A Delsarte–Yudin test of the 3-element subsets of 8 objects as a ground state of exp(−r²) on S⁶

N = 56 classical particles lie on the unit sphere in ℝ⁷, and r is the chord between two. The energy E sums exp(−r²) over all 1540 pairs, and E₀ is its minimum. The candidate is the vectors in ℝ⁸ with 3 entries 5 and 5 entries −3, normalized, in the hyperplane of zero sum.

Bounds are rounded outwards (lower ones down, upper ones up). Unlike other decimals, differences from a bound (also as percentages) use its printed value, and shares of the slack are rounded so that they add up.

Each has squared length 120. Moving j of the positive entries, in C(3, j) C(5, j) ways, lowers the dot product by 64j, so the inner product of the unit vectors is 1 − (8/15)j.

With t = x·y = 1 − r²/2, a pair has f(t) = exp(2t − 2). The zonal polynomials of S⁶ are P₁ = t, P₂ = (7t² − 1)/6, P₃ = (3t³ − t)/2, P₄ = (33t⁴ − 18t² + 1)/16, P₅ = (143t⁵ − 110t³ + 15t)/48, … Decimals are calculated from unrounded values, and then rounded.
t | partners n | f | P₂ | P₃ | P₄ | P₅
−3/5 | 10 | 0.0407622 | 19/75 | −3/125 | −47/625 | 237/3125
−1/15 | 30 | 0.1184418 | −109/675 | 37/1125 | 971/16875 | −0.020158
7/15 | 15 | 0.3441538 | 59/675 | −91/1125 | −1429/16875 | −0.021131
So E/N = ½ Σ n f = 4.561592. The candidate's structure factors S_k = 1 + Σ n P_k are S₁ = 0, S₂ = 0, S₃ = 8/15, S₄ = 88/125, S₅ = 127072/151875, so it's a 2-design. Any configuration's S_k are sums of squares, and for h = Σ c_k P_k,
2E/N = 56c₀ − h(1) + Σ n (f − h) + Σ_(k≥1) c_k S_k.
A bound needs h ≤ f and c₁, c₂, … ≥ 0.

Interpolating f at its own −3/5, −3/5, −1/15, −1/15, 7/15, 7/15 gives Newton coefficients 0.0407622, 0.08152441, 0.1202342, 0.09530674, 0.06735656, 0.03333686, and h = 0.1784718 + 0.336226 P₁ + 0.2763421 P₂ + 0.1383331 P₃ + 0.04666594 P₄ + 0.01118999 P₅. It proves E₀/N ≥ 4.5035, and misses the candidate by (c₃S₃ + c₄S₄ + c₅S₅)/2 ≈ 0.058.

In an ideal 4-design, the 55 partners would have Σt = −1, Σt² = 7, Σt³ = −1, Σt⁴ = 5/3. Radau quadrature puts them at −1 and the roots of 9t² − 1, with weights 1, 27, 27. The divided differences of f at −1, −1/3, −1/3, 1/3, 1/3 are
order 0: 0.01831564, 0.06948345, 0.06948345, 0.2635971, 0.2635971
order 1: 0.07675172, 0.1389669, 0.2911705, 0.5271943
order 2: 0.09332278, 0.2283054, 0.3540356
order 3: 0.101237, 0.1885953
order 4: 0.0655187
Newton's products expand as
t + 1 = 1 + P₁
(t + 1)(t + 1/3) = 10/21 + (4/3) P₁ + (6/7) P₂
(t + 1)(t + 1/3)² = 22/63 + (10/9) P₁ + (10/7) P₂ + (2/3) P₃
(t + 1)(t + 1/3)²(t − 1/3) = 8/189 + (8/27) P₁ + (152/231) P₂ + (8/9) P₃ + (16/33) P₄
So h = 0.1776327 + 0.3330806 P₁ + 0.2677271 P₂ + 0.1257302 P₃ + 0.03176664 P₄. The slack f − h = (t + 1)(t + 1/3)²(t − 1/3)² f⁽⁵⁾(ξ)/120 is nonnegative, like every derivative of f. Hence E₀/N ≥ (56c₀ − h(1))/2 ≈ (56 × 0.1776327 − 0.9359372)/2, and
4.5057 ≤ E₀/N ≤ 4.5616.

These bounds differ by 0.0559, which is 16% of the 0.349 saved over random positions. Of the slack, 5.0% comes from t = −3/5, 7.7% from t = −1/15, 7.3% from t = 7/15, 60.0% from S₃ and 20.0% from S₄. The candidate is not a ground state: numerical descent reaches a verified E/N ≤ 4.5058, which is below the candidate's E/N by 0.0558, or over 99% of the gap. So 4.5057 ≤ E₀/N ≤ 4.5058.

Lower degrees give 3.58 (degree 1, contacts at −0.018), 4.16 (degree 2, contacts at −1, 0.111) and 4.484 (degree 3, contacts at −0.422, 0.297).